Bose–Hubbard model on the ruby lattice at fixed chemical potential: moment bootstrap

Each site of the infinite ruby lattice (the 3.4.6.4 tiling) holds any number of bosons, n = b†b. A site has 2 hexagon bonds and 2 triangle bonds.
H = −Σ_hexagon (b_i†b_j + h.c.) − ½ Σ_triangle (b_i†b_j + h.c.) + Σ n_i(n_i − 1) + ½ Σ n_i.
Bound e, the lowest energy per site over all particle numbers.

Bounds and proved ranges are rounded outwards (lower ends down, upper ends up). Gaps come from the rounded bounds.

For a first lower bound, dropping (b_i − b_j)†(b_i − b_j) ≥ 0 from every bond leaves n(n − 1) − (5/2)n on each site. For n = 0, 1, 2, … this convex function starts 0, −5/2, −3, −3/2, 2, so e ≥ −3.

Trial states give the upper bounds −1.887 from a mean-field product with ⟨n⟩ = 1.45 and |⟨b⟩| = 1.17; −1.913 from a product of clusters of 4 sites.

The bootstrap works with the moments of a large periodic lattice's ground state, which stays a ground state when averaged over the space group, complex conjugation and the global phase. Let 1 be a neighbour of site 0 across a hexagon bond and 2 be a neighbour across a triangle bond, and average over the choices. Then
e = ½⟨n⟩ + ⟨b†²b²⟩ − 2⟨b₀†b₁⟩ − ⟨b₀†b₂⟩.
Minimizing this under constraints that the ground state obeys gives a lower bound. For any operators O, the matrix ⟨O†O′⟩ is positive (positivity), and ⟨[H, O]⟩ = 0 (stationarity). As no O can lower the energy, the matrix G(O, O′) = ½⟨O†[H, O′] + O′†[H, O]⟩ is positive too (stability). For example,
G(b, b) = −½⟨n⟩ − 2⟨b†²b²⟩ + 2⟨b₀†b₁⟩ + ⟨b₀†b₂⟩
G(b†, b†) = 1/2 + (9/2)⟨n⟩ + 2⟨b†²b²⟩ − 2⟨b₀†b₁⟩ − ⟨b₀†b₂⟩
G(n, n) = 2⟨b₀†b₁⟩ + ⟨b₀†b₂⟩
G(b², b²) = −3⟨b†²b²⟩ − 4⟨b†³b³⟩ + 4⟨b₀†²b₀b₁⟩ + 2⟨b₀†²b₀b₂⟩
G(b†b², b†b²) = −(5/2)⟨b†²b²⟩ − (13/2)⟨b†³b³⟩ − 2⟨b†⁴b⁴⟩ + 4⟨b₀†²b₀b₁⟩ + 2⟨b₀†²b₀b₂⟩ + 2⟨b₀†³b₀²b₁⟩ + ⟨b₀†³b₀²b₂⟩
G(b†², b†²) = 6 + 36⟨n⟩ + 27⟨b†²b²⟩ + 4⟨b†³b³⟩ − 8⟨b₀†b₁⟩ − 4⟨b₀†b₂⟩ − 4⟨b₀†²b₀b₁⟩ − 2⟨b₀†²b₀b₂⟩
G(b, b†b²) = −(5/2)⟨b†²b²⟩ − 2⟨b†³b³⟩ + 2⟨b₀†²b₀b₁⟩ + ⟨b₀†²b₀b₂⟩

The first rung is positivity for the operators 1, b₀², b₀³, and b, b† and n on site 0 and its 4 neighbours. Later rungs add stationarity and stability, which grow with the moments in use, and these groups of operators with their adjoints (not counting any that the first rung has):
hops (8 operators): b_i†b_j, n_j on bonds at site 0
far (40 operators): b within three steps
two-step (28 operators): b_i†b_k for two-step paths that contain site 0, other than the hops
cubics (42 operators): b_i, n_i b_i, n_i b_j, b_i†b_j² on the hops' bonds
pairs (17 operators): b_i², b_i b_j there
quartics (25 operators): b_i†²b_i², b_i†²b_i b_j, n_i n_j there
integers: ⟨O†(n₀ − m)(n₀ − m − 1)O′⟩ is positive, for m = 0…3 and O of degree 2 or less
Each dual certificate is checked in interval arithmetic. Its residual is controlled by a priori bounds ⟨b†ᵏbᵏ⟩ ≤ 2.3, 3.4, 6.6, 14, … for k = 1, 2, …, which follow from G(bᵏ, bᵏ) ≥ 0.

Each row keeps the earlier constraints. Where there was a choice, the first column shows the gap that each candidate would leave, and the best was taken. Gaps to −1.913 are relative to the size of the best trial state's hopping energy, which is 4.16.
gap if added | added | moments | largest matrix | e ≥ | gap | seconds (other candidates excluded)
– | first rung | 13 | 6 | −3.063 | 28% | 0.02
– | stationarity and stability | 24 | 6 | −3.063 | 28% | 0.04
hops 5.7%, far 28%, two-step 10%, cubics 8.3%, pairs 28%, quartics 23%, integers 26% | hops | 126 | 14 | −2.149 | 5.7% | 0.08
far 5.7%, two-step 3.9%, cubics 4.1%, pairs 5.0%, quartics 4.0%, integers 5.7% | two-step | 313 | 42 | −2.077 | 3.9% | 0.3
far 3.7%, cubics 3.0%, pairs 3.4%, quartics 2.5%, integers 3.9% | quartics | 655 | 67 | −2.017 | 2.5% | 1
far 2.3%, cubics 2.3%, pairs 2.5%, integers 2.5% | far | 710 | 67 | −2.008 | 2.3% | 1
cubics 1.8%, pairs 2.3%, integers 2.3% | cubics | 1684 | 67 | −1.986 | 1.8% | 8
pairs 1.8%, integers 1.8% | pairs | 1684 | 67 | −1.986 | 1.8% | 9
– | integers | 1709 | 67 | −1.986 | 1.8% | 14
The last rung has 212 stationarity equations. Its gap is 3.4% without stability, 3.0%* without quartics, 2.3% without far, 2.3% without two-step, 2.3% without cubics, 2.0% without hops and still 1.8% without any one of stationarity, integers or pairs. An asterisk means that the solver stalled short of the optimum, and the entry is the best that was certified with those constraints or some of them.

Some optimal moments of the first and last rungs follow. They are uncertified, and quantities at an optimum use their unrounded values. Extremizing a moment on the last rung, with the energy held below the best trial state's, proves a range for it. A dash marks a first-rung moment that isn't in e, or a range that wasn't calculated.
moment | first rung | last rung | proved range
⟨n⟩ | 1.75 | 1.49 | 1.39 to 1.55
⟨b†²b²⟩ | 1.31 | 1.52 | 1.32 to 1.66
⟨b₀†b₁⟩ | 1.75 | 1.42 | 1.31 to 1.48
⟨b₀†b₂⟩ | 1.750 | 1.404 | –
⟨n₀n₁⟩ | – | 2.067 | –
⟨b†³b³⟩ | – | 1.040 | –
At the last optimum, G(b, b†b²)² ≤ G(b, b) G(b†b², b†b²) reads 0.743² ≤ 0.465 × 2.97. The density is strictly between 1 and 2, which excludes a Mott insulator of integer filling. Maximizing e under the same constraints, with no trial state, gives e ≤ −0.128. In all, −1.986 ≤ e ≤ −1.913. Fitted to the last rung's moments, the operator A ≈ b₀ + 0.26n₀b₀ − 0.44 Σ_hexagon b_j − 0.22 Σ_triangle b_j + 0.025n₀ Σ_hexagon b_j + 0.011n₀ Σ_triangle b_j − 0.027 Σ_hexagon n_j b_j − 0.016 Σ_triangle n_j b_j has ⟨A†A⟩ = 0.00064 before rounding, against 1.5 for its first term alone, so its square is a nearly tight constraint.

With stationarity, stability, hops, two-step and quartics added, at other chemical potentials:
coefficient of Σ n | e ≥ | trial state's e | ⟨n⟩
3/2 | −0.790 | −0.717 | 0.67 to 1.06
1 | −1.336 | −1.247 | 0.91 to 1.34
0 | −2.84 | −2.70 | 1.44 to 1.88
−1/2 | −3.78 | −3.64 | 1.72 to 2.14